Bounds on ground-state correlations in the Hubbard model on the diamond chain at n = 1

Spin-½ electrons move on an infinite one-dimensional lattice with sites A, B and C in each cell. Each cell's bonds, with the far end's cell offset in brackets, are A–B, A–C, B–A(1), C–A(1). Coordination numbers are 4 for A, and 2 for B and C.

  H = −Σ_bonds t T_ij + Σ_sites (U/2) q_i²,

with T_ij = Σ_σ (c†_iσ c_jσ + h.c.) and q_i = n_i − 1. Here t = 1 and U = 1. There is n = 1 electron per site, and e is the ground-state energy per site. What can be proved about ⟨q(B0)²⟩ and ⟨T(A0,B0)⟩ and about other local means, in any ground state averaged over the translations and point symmetries of H? Sites are named by position, so B1 is site B of cell 1.

Bounds and proved ranges are rounded outwards (lower ends down, upper ends up). Percentages and ratios come from the printed numbers.

Averaging also over spin rotations and the particle–hole symmetry changes none of the means bounded here. The state's expectation values (moments) have the given density, and obey four more kinds of constraint. Minimizing and maximizing a mean over all symmetric moments that do so is a semidefinite program, whose dual certifies the range.

Positivity: ⟨O†O⟩ ≥ 0 for every O on one bond, and for all linear combinations of the following. Operators are taken from windows: those of radius 0 to 5, counted in bonds, around the site B0 hold 1, 3, 8, 10, 14 and 16 sites. The largest supplies c_i; b_i. That of radius 2 supplies S_i; {n_i, n_i²}; c_i c_i; c†_i c_j; c_i c_j; q_i c_j; S_i c_j; c†_i c_j c_j; S_i S_j; S_i c_l; q_i c_l. Here a pair i, j is a bond; l is two bonds from i; b_iσ = (2n_i,−σ − 1)c_iσ; S is the spin. Adjoints and all spin components are included. Positivity is also imposed for all O on the sites A0 B0 C0 A1. These involve 681 moments and give e ≥ −1.0260.

Energy: a ground state lies below every trial state. Uncorrelated sites, filled at random so as to minimize just the on-site terms, have energy 0. A Hartree–Fock state (local spins up to 0.29, a net spin of 0.17 per site) gives e ≤ −1.0007. Matrix-product states of bond dimension 16, 40 and 100 give e ≤ −1.0050, −1.0085 and −1.0095, the last with Sᶻ = 1/2 per cell. So the moments' energy is held below −1.0095.

Stationarity: ⟨[H, O]⟩ = 0 for every number-conserving O. A search among O of low degree gave 15 independent equations with no new moments, raising the bound to −1.0249. Examples follow. We write P_ij = c†_i↑ c†_i↓ c_j↓ c_j↑ + h.c., X_ij = Σ_σ (c†_iσ c_jσ + h.c.)(n_i,−σ − ½), Y_ij = Σ_σ (c†_iσ c_jσ + h.c.)(n_i,−σ − n_j,−σ)², S_ij = ½ c†_i σ c_j + h.c. (σ being the Pauli matrices) and R_kij = c†_k↑ c†_k↓ (c_i↓ c_j↑ + c_j↓ c_i↑) + h.c.
O = Σ_σ (n_i,−σ − ½) c†_iσ c_jσ − h.c., with i = B1, j = A1, gives after merging equivalent terms
  −1 + 2⟨q(B1)²⟩ − ⟨q(A1) q(B1)⟩ + 4⟨S(A1)·S(B1)⟩ + 2⟨P(A1,B1)⟩ + 0.5⟨Y(A1,B1)⟩ + ⟨X(B1,C1)⟩ + ⟨X(B0,B1)⟩ + ⟨X(C0,B1)⟩ − 0.5⟨q(B1) T(A1,A2)⟩ + 2⟨S(B1)·S(A1,A2)⟩ + ⟨R(B1,A1,A2)⟩ = 0.
From the best trial state's unrounded means these terms are about −1.00000, 0.59978, 0.09024, −0.45056, 0.18048, 0.29002, 0.22809, 0.02491, 0.02491, 0.09610, −0.27640 and 0.19219, with sum −0.00024. Without stationarity, the moments found at the lowest and highest ⟨q(B0)²⟩ make it −0.35 and 0.23.
O = Σ_σ (n_i,−σ − ½) c†_iσ c_jσ − h.c., with i = A1, j = B1, gives after merging equivalent terms
  −1 + 2⟨q(A1)²⟩ − ⟨q(A1) q(B1)⟩ + 4⟨S(A1)·S(B1)⟩ + 2⟨P(A1,B1)⟩ + 0.5⟨Y(A1,B1)⟩ + ⟨X(A1,A2)⟩ − 0.5⟨q(A1) T(B1,C1)⟩ + 2⟨S(A1)·S(B1,C1)⟩ + ⟨R(A1,B1,C1)⟩ − 0.5⟨q(A1) T(B0,B1)⟩ + 2⟨S(A1)·S(B0,B1)⟩ + ⟨R(A1,B0,B1)⟩ − 0.5⟨q(A1) T(C0,B1)⟩ + 2⟨S(A1)·S(C0,B1)⟩ + ⟨R(A1,C0,B1)⟩ = 0.
Without stationarity, the moments found at the lowest and highest ⟨q(B0)²⟩ make it −0.17 and 0.05.

Stability: the state is a ground state of H − μN for some chemical potential μ, so ⟨O†[H − μN, O]⟩ ≥ 0. This is imposed for linear combinations of one-site operators from the window of radius 2. Particle–hole symmetry allows μ = 0, so they may add or remove particles. For Hermitian O it is the sum rule ⟨[O, [H, O]]⟩ ≥ 0:
  O = q(B0) gives 2⟨T(A0,B0)⟩ ≥ 0.

The table has the proved ranges as constraints are added, and then as some are weakened again.
constraints | ⟨q(B0)²⟩ | ⟨T(A0,B0)⟩ | seconds
single bonds and energy | 0.038 to 0.918 | 0.7716 to 2.0000 | <0.1
positivity and energy | 0.230 to 0.376 | 0.8607 to 0.9106 | 4
+ stationarity | 0.264 to 0.362 | 0.8743 to 0.9056 | 4
+ stability | 0.264 to 0.362 | 0.8743 to 0.9056 | 4
all four, with the mean-field ceiling −1.0007 | 0.257 to 0.389 | 0.8650 to 0.9058 | 5
no energy ceiling | 0.236 to 0.459 | 0.7997 to 0.9061 | 4
no energy ceiling and no stability | 0.000 to 1.000 | −0.9062 to 0.9062 | 4
For ⟨q(B0)²⟩, stationarity narrows the range by 33%. With no ceiling it is 2.3 times as wide, and there stability cuts 78% of the range. For ⟨T(A0,B0)⟩, stationarity narrows the range by 37%. With no ceiling it is 3.4 times as wide, and there stability cuts 94% of the range.

With all constraints, the proved ranges are these, beside uncertified values.
mean | bonds apart | proved range | best trial state | mean field
⟨q(B0)²⟩ | 0 | 0.264 to 0.362 | 0.300 | 0.328
⟨q(A0)²⟩ | 0 | 0.403 to 0.502 | 0.447 | 0.485
⟨T(A0,B0)⟩ | 1 | 0.8743 to 0.9056 | 0.8880 | 0.8930
⟨S(A0)·S(B0)⟩ | 1 | −0.159 to −0.051 | −0.113 | −0.100
⟨S(B0)·S(C0)⟩ | 2 | 0.047 to 0.131 | 0.118 | 0.108
⟨S(A0)·S(A1)⟩ | 2 | −0.057 to 0.067 | 0.012 | 0.009
⟨S(B0)·S(B1)⟩ | 2 | −0.225 to 0.133 | 0.086 | 0.087
⟨q(A0) q(B0)⟩ | 1 | −0.130 to −0.053 | −0.090 | −0.100
⟨q(A0) q(A1)⟩ | 2 | −0.078 to 0.065 | −0.007 | −0.004
⟨q(B0) q(C0)⟩ | 2 | −0.131 to −0.010 | −0.072 | −0.085
⟨q(B0) q(C1)⟩ | 2 | −0.100 to 0.088 | −0.002 | −0.001
⟨P(A0,B0)⟩ | 1 | 0.059 to 0.123 | 0.090 | 0.100

The sign of the spin correlation is antiferromagnetic for ⟨S(A0)·S(B0)⟩, and ferromagnetic for ⟨S(B0)·S(C0)⟩, and left open for ⟨S(A0)·S(A1)⟩ and ⟨S(B0)·S(B1)⟩. The ranges prove, for instance, ⟨q(A0)²⟩ > ⟨q(B0)²⟩. They exclude none of the mean-field values. The energy itself is known to 1.5% of the 1.0095 gained over the uncorrelated sites: −1.0249 ≤ e ≤ −1.0095.